From density inequalities to an energy bound: Tb²⁶⁺

Tb²⁶⁺ (yttrium-like terbium) has 39 electrons and a fixed nucleus, with H = Σᵢ(−½∇ᵢ² − 65/rᵢ) + W (continuum, nonrelativistic, atomic units), where W sums 1/rᵢⱼ over 741 pairs. A state with density ρ has kinetic energy T ≥ K∫ρ^(5/3) with K = 2.235 (Lieb–Thirring, with Frank, Hundertmark, Jex and Nam's constant), and ⟨W⟩ ≥ D(ρ) − C∫ρ^(4/3) with C = 1.68 (Lieb–Oxford), where D is the Hartree energy. Use them to bound Tb²⁶⁺'s lowest energy E.

Bounds are rounded outwards (lower ones down, upper ones up). Gaps and percentages come from the printed numbers.

The Hartree–Fock determinant [Kr] 4d³ ⁴F gives E ≤ −10911. It has T = 10911 against K∫ρ^(5/3) = 8053, and a repulsion 212 below its Hartree energy against the allowance C∫ρ^(4/3) = 458 (ρ spherically averaged). So Lieb–Thirring gives away 2858, or 26% of T, and Lieb–Oxford 246.

Without W, Lieb–Thirring gives E ≥ −1.471 × 65² × 39^(1/3) ≥ −21077, where the exact shells give −65²(2/2 + 8/8 + 18/18 + 11/32) ≥ −14128. To keep W, use D(ρ) ≥ ∫Vρ − D(σ), which drops D(ρ − σ) ≥ 0. Here σ is a sum of Gaussians of charges q and radii a, with the potential V = Σq erf(r/a)/r. Then E ≥ 39μ − D(σ) + ∫min[Kρ^(5/3) − Cρ^(4/3) − (65/r − V + μ)ρ], minimized over ρ at each point. With (q, a) = (0.56, 0.0056), (3.4, 0.027), (11.2, 0.084), (23.8, 0.23) and μ = −46, E ≥ −17033. That is still 2905 below the bare shells.

Instead, apply Lieb–Thirring only to a share ε of T, just to tame the concave term, and keep the rest exact. As f(ρ) = εKρ^(5/3) − Cρ^(4/3) ≥ −C²ρ/(4εK), that costs about εT + 39C²/(4εK) = 10911ε + 12.3/ε, which suggests ε ≈ 0.034. The full bound is best at ε = 0.033, which leaves 39 electrons in h = −0.4835∇² − 65/r + V − C²/(0.132K), a shift of about 9.57. Then (q, a) = (1.2, 0.013), (5.5, 0.054), (16.9, 0.16), (15.5, 0.42) gives D(σ) ≤ 3040.52 (the unrounded sum of self-energies near 44.2, 223, 712, 228 and cross terms near 134, 143, 49.9, 621, 227, 658) and, per electron, the lower bounds 1s² −1867.59, 2s² −329.11, 2p⁶ −314.67, 3s² −102.35, 3p⁶ −96.03, 3d¹⁰ −84.36, 4s² −48.20, 4p⁶ −45.64, 4d³ −41.11, so E ≥ −8399.47 − 3040.52 ≥ −11440.

A better line under f is a tangent to its convex envelope g, taken at the local value of σ: f(ρ) ≥ g(σ) + g′(σ)(ρ − σ). For ε = 0.046, g = f above ρ = (C/(2εK))³ = 545, where the determinant has about 10 electrons. Now h = −0.477∇² − 65/r + V + g′(σ), with (q, a) = (0.17, 0.007), (1.2, 0.016), (5.5, 0.056), (17, 0.16), (15.3, 0.42). The tables give its terms at a few radii (adding V's parts as rounded), and then its filled levels beside the unscreened ones.

r | σ | V | g′(σ)
0.01 | 53400 | 16 + 75 + 110 + 120 + 41 = 362 | 159
0.02 | 16800 | 8 + 55 + 106 + 119 + 41 = 329 | 55.0
0.05 | 3250 | 3 + 24 + 87 + 116 + 41 = 271 | 4.42
0.1 | 771 | 2 + 12 + 54 + 106 + 40 = 214 | −6.13
0.2 | 186 | 0.8 + 6.0 + 27.5 + 78.4 + 38.2 = 150.9 | −6.86
0.5 | 9.03 | 0.3 + 2.4 + 11.0 + 34.0 + 27.8 = 75.5 | −6.86
1 | 0.128 | 0.2 + 1.2 + 5.5 + 17.0 + 15.3 = 39.2 | −6.86

subshell | electrons | −65²/(1.908n²) | determinant's orbital energy | level ≥
1s | 2 | −2214 | −1836 | −1806.26
2s | 2 | −554 | −324 | −321.85
2p | 6 | −554 | −310 | −309.30
3s | 2 | −246 | −97.1 | −99.09
3p | 6 | −246 | −90.7 | −93.30
3d | 10 | −246 | −78.8 | −82.41
4s | 2 | −138 | −40.8 | −45.47
4p | 6 | −138 | −37.9 | −43.06
4d | 3 | −138 | −33.5 | −38.71

With D(σ) ≤ 3075.02 (the unrounded sum of self-energies near 1.65, 35.9, 216, 721, 222 and cross terms near 13.2, 18.7, 20.4, 6.99, 128, 143, 49.3, 622, 224, 653) and ∫[σg′(σ) − g(σ)] ≤ 122.63, E ≥ −8159.53 − 3075.02 − 122.63 ≥ −11358. Other shares, with σ refitted, give:

ε | constant shift: E ≥ | tangent: E ≥ | gain
0.01 | −12041 | −12041 | none
0.02 | −11536 | −11520 | 16
0.09 | −11897 | −11444 | 453
0.2 | −13439 | −11789 | 1650

Evaluating each step in the determinant splits the gap (uncertified):

step | constant, ε = 0.033 | tangent, ε = 0.046
Lieb–Oxford | 246.0 | 246.0
Lieb–Thirring on εT | 94.3 | 131.5
replacing f by a line | 181.1 | 62.9
D(ρ − σ) | 0.4 | 0.8
the rest (orbital relaxation, mesh and rounding) | 7.2 | 5.8

The pointwise, constant and tangent bounds miss the determinant by 56%, 4.8% and 4.1% of its energy. In the last, Lieb–Oxford causes 55% of the gap. The bound −11358 closes 86% of the bare shells' gap. Onsager's smearing, which needs no share of T, gives the best bound, E ≥ −11110. The pointwise, constant and tangent bounds took 0.6, 1 and 6 seconds, but the constant one started from the σ of Onsager's bound, which took 4.